51 electrons in a two-dimensional parabolic dot

N = 51 electrons have H = Σ½(pᵢ² + rᵢ²) + ΣV(rᵢⱼ) on ℝ², in oscillator units, with V = 4/r for each of 1275 pair distances r. The ratio of the oscillator length to the effective Bohr radius is thus 4. E is the ground-state energy.

Bounds are rounded outwards (lower ones down, upper ones up), and the constants in the tangent and Onsager bounds in the safe direction. Gaps come from the printed numbers.

Filling shells gives 2 × 1 + 4 × 2 + 6 × 3 + 8 × 4 + 10 × 5 + 12 × 6 + 9 × 7 = 245 for V = 0, of which 244 is internal. Keeping fractions x of the internal kinetic energy and y of the trap leaves 244√(xy).

Tangent: convexity in r² gives 1/r ≥ 3/(2 × 6.05) − r²/(2 × 6.05³). Over 1275 pairs that uses 51 × 4/6.05³ ≤ 0.92123 of the trap, so E ≥ 1 + 244√0.07877 + 7650/6.05, at least 1333.94.

Pairs: give them 0.4 of the kinetic energy and 0.96 of the trap, as 0.8p²/51 + 0.96r²/102 + 4/r each. Its levels are certified to be at least 1.0264 if even and 1.0269 if odd, and the Young diagram [2²⁵,1] allows the most even pairs, (1275 − 600)/2 = 337.5. So E ≥ 1 + 244√(0.6 × 0.04) + 337.5 × 1.0264 + 937.5 × 1.0269 ≥ 1347.92. Giving them everything, as Hall and Post do, yields 1344.73.

Onsager: centre a countercharge 51 on the centre of mass, ρ = 0, with surface density ∝ √(7.95² − ρ²). In the plane its potential is at least 38.25π(1 − ρ²/126.405)/7.95, and its self-energy is 780.3π/7.95. Spreading each electron on a sphere of radius 7.95/√153 costs at most √153/7.95. As field energy is positive, ΣV + 0.95663 × ½Σρᵢ² ≥ 4 × (462.525 − 79.351) up to rounding, so E ≥ 1 + 244√0.04337 + 1532.696, at least 1584.51.

From above, average the C(14, 9) determinants of least quanta at internal frequency Ω. By relative quanta q, with 1/r in units of √(πΩ/2):
q | pairs | ⟨1/r⟩ | product
0 | 60.428 | 1 | 60.428
1 | 250.924 | 1/2 | 125.462
2 | 93.171 | 1/2 | 46.586
3 | 272.729 | 3/8 | 102.273
4 | 83.095 | 3/8 | 31.161
5 | 212.711 | 5/16 | 66.472
6 | 57.428 | 5/16 | 17.946
7 | 130.235 | 35/128 | 35.611
8 | 30.601 | 35/128 | 8.367
9 | 58.170 | 63/256 | 14.315
10 | 10.694 | 63/256 | 2.632
11 | 13.654 | 231/1024 | 3.080
12 | 1.160 | 231/1024 | 0.262
The sum is 514.595, so the energy is 1 + 122(Ω + 1/Ω) + 2579.797√Ω, and Ω = 0.2 gives E ≤ 1789.13.

Relative to the shift 1789.13 − 245, the gaps are 29% for the tangent, 29% for pairs and 13% for Onsager, so 1584.51 ≤ E ≤ 1789.13.

For other N:
N | free | tangent point | tangent bound | radius | Onsager | Ω | upper
25 | 85 | 4.8 | 401.99 | 6.35 | 444.92 | 0.23 | 531.84
50 | 238 | 6 | 1290.50 | 7.9 | 1530.28 | 0.2 | 1730.22
52 | 252 | 6.05 | 1377.88 | 8 | 1639.52 | 0.2 | 1848.80
102 | 690 | 7.55 | 4251.58 | 10 | 5306.10 | 0.18 | 5772.70